A wire network of four cells at flux 1/6 per square

1 · 2
3 4 2

Equal digits mark the unit squares of one cell, and thin wires follow the cells' outlines. With f = 1/6 flux quanta per square, bound the lowest eigenvalue λ of (−i d/ds − a)², where a is the vector potential along a wire and junctions are Kirchhoff. In a superconductor, λ sets the Little–Parks shift of Tc.

Bounds are rounded outwards (lower ones down, upper ones up). Percentages come from the printed bounds.

From the picture's lower left corner, the junctions are at A(0, 1), B(1, 1), C(2, 1), D(1, 0), E(2, 0). A ring of length P whose flux is δ from an integer costs at least (2πδ/P)². Share out each wire's kinetic energy among rings:

cells enclosed | wires | P | flux | level | share | share×level ≥
1 | AB AB′ | 4 | 1/6 | π²/144 | 1/2 | 0.0342
2 | CE CE′ | 6 | 1/3 | π²/81 | 1/2 | 0.0609
1, 3 | AB′ AD BD | 6 | 1/3 | π²/81 | 1/2 | 0.0609
2, 4 | BC BD CE′ DE | 8 | 1/2 | π²/64 | 1/2 | 0.0771
3, 4 | AB AD BC CE DE | 6 | 1/3 | π²/81 | 1/2 | 0.0609

No wire's shares may exceed 1 in all, and each wire collects share×level from every ring through it. The phase θ is for later.

wire | cells beside it | ℓ | θ = 2πf∫x dy | share used | cost per probability
AB | 1, 3 | 1 | 0 | 1 | 0.0342 + 0.0609 = 0.0951
AB′ | 1 | 3 | −π/3 | 1 | 0.0342 + 0.0609 = 0.0951
AD | 3 | 2 | 0 | 1 | 0.0609 + 0.0609 = 0.1218
BC | 4 | 1 | 0 | 1 | 0.0771 + 0.0609 = 0.1380
BD | 3, 4 | 1 | −π/3 | 1 | 0.0609 + 0.0771 = 0.1380
CE | 2, 4 | 1 | −2π/3 | 1 | 0.0609 + 0.0609 = 0.1218
CE′ | 2 | 5 | −4π/3 | 1 | 0.0609 + 0.0771 = 0.1380
DE | 4 | 1 | 0 | 1 | 0.0771 + 0.0609 = 0.1380

The cheapest wire bounds the whole, so λ ≥ 0.0951, set by AB and AB′. From above, London's trial state has constant modulus. If its phase winds (0, 0, 0, 0) times around the cells, its loop currents 2πj obey Kirchhoff's equations, with lengths as resistances and winding − flux as the source:

4j₁ − j₃ = −1/6
6j₂ − j₄ = −1/3
−j₁ + 4j₃ − j₄ = −1/6
−j₂ − j₃ + 4j₄ = −1/6

Thus j = (−39, −44, −49, −50)/642, and Σj×(right side) = 113/1926. Times 4π², over the total length 15, this gives λ ≤ 0.1545. The windings (0, 1, 0, 0) give the next-lowest value, 0.2529.

Solving on each wire gives an exact count. The levels below k² number Σ⌊kℓ/π⌋ plus the negative pivots of the Hermitian matrix with diagonal Σ cot kℓ and off-diagonals −Σexp(iθ)/sin kℓ.

Here every kℓ is below π, so only the pivots count.

k | pivots, A to E | count
0.3887 | 3.89, 4.92, 3.08, 2.42, 0.00039 | 0
0.3888 | 3.88, 4.92, 3.08, 2.42, −0.0029 | 1

The count gives 0.151087 ≤ λ ≤ 0.151166. The rings reach 63% of that upper bound, and London's exceeds it by 2.2%.

The three methods at this and other fields:

flux f | rings' bound, best shares | λ | London's bound | windings
1/16 | 0.0144 | 0.0216 to 0.0217 | 0.0218 | (0, 0, 0, 0)
1/8 | 0.0574 | 0.0860 to 0.0861 | 0.0869 | (0, 0, 0, 0)
1/6 | 0.0961 | 0.151087 to 0.151166 | 0.155 | (0, 0, 0, 0)
3/16 | 0.120 | 0.188 to 0.189 | 0.196 | (0, 0, 0, 0)
1/4 | 0.156 | 0.246 to 0.247 | 0.266 | (0, 1, 0, 0)
3/8 | 0.0920 | 0.181 to 0.182 | 0.346 | (0, 1, 1, 0)
1/2 | 0.112 | 0.146 to 0.147 | 0.382 | (0, 1, 1, 0)